Two-electron density-matrix bounds for disilene (H₂SiSiH₂), (12e, 12o)

The model geometry is C2h, with these bond lengths in Å: Si1–Si2 2.15; Si1–H1, Si1–H2, Si2–H3, Si2–H4 1.49. Angle: H1–Si1–Si2 120°. Dihedrals: H1–Si1–Si2–H3 31°, H2–Si1–Si2–H3 180°. H is the Coulomb Hamiltonian of 12 electrons in the 12 natural orbitals of a ¹Ag CASSCF/def2-SVP solution, with 10 inner orbitals (4 ag, 1 bg, 1 au, 4 bu) kept full. This finite model is defined by its integrals in double precision, and its lower bounds say nothing about the continuum.

Orbitals (C2h labels; main atomic weights):
1 (ag): σ(Si1–Si2); Si 3s 69%, H 1s 24%
2 (bu): σ(Si–H); H 1s 46%, Si 3s 34%
3 (au): mixed; H 1s 53%, Si 3p 46%
4 (bg): σ(Si–H); H 1s 61%, Si 3p 38%
5 (ag): σ(Si1–Si2); Si 3p 67%, H 1s 30%
6 (bu): π(Si1–Si2); Si 3p 93%
7 (ag): π*(Si1–Si2); Si 3p 92%
8 (bu): σ*(Si–Si, Si–H); Si 3s 55%, H 1s 38%
9 (au): mixed; Si 3p 52%, H 1s 47%
10 (ag): σ*(Si–H); H 1s 41%, Si 3p 29%
11 (bu): σ*(Si1–Si2); Si 3p 76%, H 1s 15%
12 (bg): mixed; Si 3p 59%, H 1s 38%

The determinant Φ with occupations |222222000000⟩ lies at −579.9264 hartree. E is H's lowest singlet eigenvalue, in millihartree (mEh) from there, and −E will be called the correlation energy. How closely does each positivity condition bound E, and what does it forbid?

Energy bounds are rounded outwards (lower ones down, upper ones up). The gaps and percentages that follow come from the printed numbers, and are rounded down where marked ≥.

⟨H⟩ is linear in the one- and two-electron density matrices (the moments), so its minimum under conditions that every state obeys is a lower bound, here certified in interval arithmetic. The minimizing moments are called the optimum. With annihilators a, occupations n = a†a and their total N, ⟨B†B⟩ ≥ 0 for any linear combination B of monomials aa (D), a†a† (Q) or a†a (G). For aaa (T1) or a†aa (T2), the three-electron terms cancel in ⟨B†B + BB†⟩ ≥ 0. The moments are spin-invariant, and obey the sum rules ⟨X(N − 12)⟩ = ⟨XS_z⟩ = 0 for X = 1 or a†a. So the 12 electrons form 21 singlet and 45 triplet pairs, as do the 12 holes. The 1,446 distinct moments fill blocks of these sizes.
operators | Ag | Bg | Au | Bu
D, Q, spin 0 | 26 | 16 | 16 | 20
D, Q, spin 1 | 14 | 16 | 16 | 20
G, spin 0 | 40 | 32 | 32 | 40
G, spin 1 | 40 | 32 | 32 | 40
T1, spin 1/2 | 148 | 138 | 138 | 148
T1, spin 3/2 | 52 | 58 | 58 | 52
T2, spin 1/2 | 448 | 416 | 416 | 448
T2, spin 3/2 | 200 | 196 | 196 | 200

H couples Φ by V = 93 mEh to a function with occupations |222220200000⟩ that lies Δ = 326 above it, so those two alone reach about Δ/2 − √(V² + Δ²/4) = −25. Full CI (57,008 ¹Ag functions) gives a state Ψ with the leading weights |222222000000⟩ 0.882, |222220200000⟩ 0.051, |222211100010⟩ 0.0043, |122221110000⟩ 0.0040, |222211110000⟩ 0.0036, |221122010100⟩ 0.0033 and occupations 1.985, 1.980, 1.974, 1.971, 1.970, 1.874, 0.126, 0.039, 0.025, 0.024, 0.016, 0.015. Ψ proves E ≤ −105.224 and is numerically exact, so a lower bound's gap to that is its own slack. Among cheaper upper bounds, CISD (193 functions) gives −96.6, CISDT (1,523 functions) gives −97.4 and CISDTQ (7,174 functions) gives −104.91.

In the ladder, Pauli caps each spin orbital at one electron. An eigenvalue is the least value of a condition's mean square over B with coefficients of norm 1, and the last column has those below −10⁻⁵ of the next two conditions, at each optimum.
conditions | E ≥ | gap | gap over −E | seconds | eigenvalues
D | −8014 | 7908.776 | 7516% | 1.7 | Q −4.7, G −28
D+Pauli | −5567 | 5461.776 | 5191% | 1.7 | Q −1.0, G −8.5
DQ | −2601 | 2495.776 | 2372% | 1.5 | G −5.0, T1 −0.50
DG | −142.5 | 37.276 | 35% | 2.3 | Q −0.050, T1 −0.047
DQG | −135.3 | 30.076 | 29% | 2.5 | T1 −0.012, T2 −0.021
DQG+T1 | −115.90 | 10.676 | 10% | 5.8 | T2 −0.0060
DQG+T2 | −105.785 | 0.561 | 0.53% | 61 | –
DQG+T1+T2 | −105.785 | 0.561 | 0.53% | 56 | –

D alone lets orbital 2 [σ(Si–H)] hold 5.57 electrons, and Pauli closes 31% of the D gap.

The D+Pauli optimum violates Q, for example on orbitals 2, 4 [σ(Si–H)]. For B = a†₂↑a†₄↓, B†B = (1−n₂↑)(1−n₄↓) = 1 − n₂↑ − n₄↓ + n₂↑n₄↓ has the mean 0.002 in Ψ, but −0.972 in that optimum. In all, Q closes 54% of the D+Pauli gap. Imposing this inequality alone gives E ≥ −5560, or 0.2% of the gain from Q. All of Q on these 2 orbitals gives E ≥ −5518, or 1.7% of that gain.

The DQ optimum violates G, for example on orbitals 5 [σ(Si1–Si2)] and 8 [σ*(Si–Si, Si–H)]. For B = a†₅↑a₈↑, B†B = (1−n₅↑)n₈↑ = n₈↑ − n₅↑n₈↑ has the mean 0.005 in Ψ, but −1.710 in that optimum. In all, G closes 99% of the DQ gap. Imposing this inequality alone gives E ≥ −2590, or 0.4% of the gain from G. All of G on these 2 orbitals gives E ≥ −2582, or 0.8% of that gain.

The DG optimum violates Q, for example on orbitals 4 [σ(Si–H)], 6 [π(Si1–Si2)] and 7 [π*(Si1–Si2)]. Take B₁ = a†₇↑a†₇↓, B₂ = a†₆↑a†₆↓ and B₃ = a†₄↑a†₄↓.
rounded mean of | Ψ | DG
B₁†B₁ = (1−n₇↑)(1−n₇↓) = 1 − n₇↑ − n₇↓ + n₇↑n₇↓ | 0.928 | 0.918
B₂†B₂ = (1−n₆↑)(1−n₆↓) = 1 − n₆↑ − n₆↓ + n₆↑n₆↓ | 0.055 | 0.063
B₃†B₃ = (1−n₄↑)(1−n₄↓) = 1 − n₄↑ − n₄↓ + n₄↑n₄↓ | 0.005 | 0.008
B₁†B₂ = a₇↓a₇↑a†₆↑a†₆↓ = a†₆↑a†₆↓a₇↓a₇↑ | −0.223 | −0.237
B₁†B₃ = a₇↓a₇↑a†₄↑a†₄↓ = a†₄↑a†₄↓a₇↓a₇↑ | −0.004 | −0.030
B₂†B₃ = a₆↓a₆↑a†₄↑a†₄↓ = a†₄↑a†₄↓a₆↓a₆↑ | 0.002 | −0.014
For B = B₁ + 3B₂ + 3B₃, the last column gives ⟨B†B⟩ = 0.918 + 9×0.063 + 9×0.008 − 6×0.237 − 6×0.030 − 18×0.014 = −0.297, against 0.142 in Ψ. In all, Q closes 19% of the DG gap. Imposing this 3×3 block alone gains next to nothing. All of Q on these 3 orbitals gains next to nothing.

The DQG optimum violates T1, for example on orbitals 2 [σ(Si–H)], 6 [π(Si1–Si2)] and 7 [π*(Si1–Si2)]. Take B₁ = a₇↑a₂↓a₂↑ and B₂ = a₇↑a₆↓a₆↑ (braces are anticommutators).
rounded mean of | Ψ | DQG
{B₁†, B₁} = n₂↑n₂↓n₇↑ + (1−n₂↑)(1−n₂↓)(1−n₇↑) = 1 − n₂↑ − n₂↓ − n₇↑ + n₂↑n₂↓ + n₂↑n₇↑ + n₂↓n₇↑ | 0.0628 | 0.0654
{B₂†, B₂} = n₆↑n₆↓n₇↑ + (1−n₆↑)(1−n₆↓)(1−n₇↑) | 0.0026 | 0.0007
{B₁†, B₂} = [n₇↑ + (1−n₇↑)]a†₂↑a†₂↓a₆↓a₆↑ = a†₂↑a†₂↓a₆↓a₆↑ | 0.0043 | 0.0137
In the last column the cross term's size exceeds the Cauchy–Schwarz limit √(0.0654×0.0007) = 0.0068. For B = B₁ − 4B₂, ⟨B†B + BB†⟩ = 0.0654 + 16×0.0007 − 8×0.0137 = −0.0330, against 0.0700 in Ψ. In all, T1 closes 65% of the DQG gap. Imposing this 2×2 block alone gains next to nothing. All of T1 on these 3 orbitals gains next to nothing.

The DQG optimum violates T2, for example on orbitals 1 [σ(Si1–Si2)], 2 [σ(Si–H)] and 6 [π(Si1–Si2)]. Take B₁ = a†₂↓a₆↑a₁↑ and B₂ = a†₁↓a₆↑a₂↑.
rounded mean of | Ψ | DQG
{B₁†, B₁} = n₁↑(1−n₂↓)n₆↑ + (1−n₁↑)n₂↓(1−n₆↑) = n₂↓ − n₁↑n₂↓ + n₁↑n₆↑ − n₂↓n₆↑ | 0.0081 | 0.0049
{B₂†, B₂} = (1−n₁↓)n₂↑n₆↑ + n₁↓(1−n₂↑)(1−n₆↑) | 0.0044 | 0.0034
{B₁†, B₂} = −[n₆↑ + (1−n₆↑)]a†₁↑a†₁↓a₂↓a₂↑ = −a†₁↑a†₁↓a₂↓a₂↑ | −0.0015 | −0.0053
In the last column the cross term's size exceeds the Cauchy–Schwarz limit √(0.0049×0.0034) = 0.0041. For B = B₁ + B₂, ⟨B†B + BB†⟩ = 0.0049 + 0.0034 − 2×0.0053 = −0.0023, against 0.0095 in Ψ. In all, T2 closes 98% of the DQG gap. Imposing this 2×2 block alone gains next to nothing. All of T2 on these 3 orbitals gains next to nothing.

T2 closes 95% of the DQG+T1 gap. Its eigenvalue −0.0060 at that optimum belongs to B = 0.20 a†₄↑a₈↑a₂↑ + 0.18 a†₁₂↓a₉↓a₉↑ + 0.18 a†₄↓a₈↑a₂↓ − 0.17 a†₁₀↓a₉↑a₈↓ − 0.17 a†₄↓a₉↑a₃↓ + …

The optima's moments, here and above, are uncertified. In this selection, n with no arrow counts both spins, and S is an orbital's spin.
rounded mean of | Ψ | DQG+T1+T2 | DQG+T1 | DQG | DQ
n₁ | 1.985 | 1.984 | 1.982 | 1.972 | 1.000
n₂ | 1.980 | 1.980 | 1.977 | 1.968 | 1.000
n₃ | 1.974 | 1.974 | 1.970 | 1.969 | 1.000
n₄ | 1.971 | 1.971 | 1.966 | 1.966 | 1.000
n₅ | 1.970 | 1.969 | 1.963 | 1.964 | 1.000
n₆ | 1.874 | 1.873 | 1.864 | 1.857 | 1.000
n₇ | 0.126 | 0.127 | 0.139 | 0.147 | 1.000
n₈ | 0.039 | 0.040 | 0.047 | 0.044 | 1.000
n₉ | 0.025 | 0.026 | 0.031 | 0.036 | 1.000
n₁₀ | 0.024 | 0.024 | 0.026 | 0.031 | 1.000
n₁₁ | 0.016 | 0.016 | 0.018 | 0.027 | 1.000
n₁₂ | 0.015 | 0.015 | 0.015 | 0.020 | 1.000
a†₇↑a†₇↓a₆↓a₆↑ | −0.223 | −0.223 | −0.226 | −0.228 | −1.062
a†₈↑a†₈↓a₄↓a₄↑ | −0.036 | −0.036 | −0.046 | −0.038 | 1.282
a†₉↑a†₉↓a₃↓a₃↑ | −0.035 | −0.036 | −0.046 | −0.049 | −1.554
S₃·S₄ | −0.006 | −0.006 | −0.004 | −0.005 | 1.566
S₆·S₇ | −0.005 | −0.005 | −0.005 | −0.005 | 1.266

So −105.785 ≤ E ≤ −105.224. CISD provably holds at least 96.6/135.3 ≥ 71.3% of the correlation energy by DQG, and 96.6/105.785 ≥ 91.3% by DQG+T1+T2.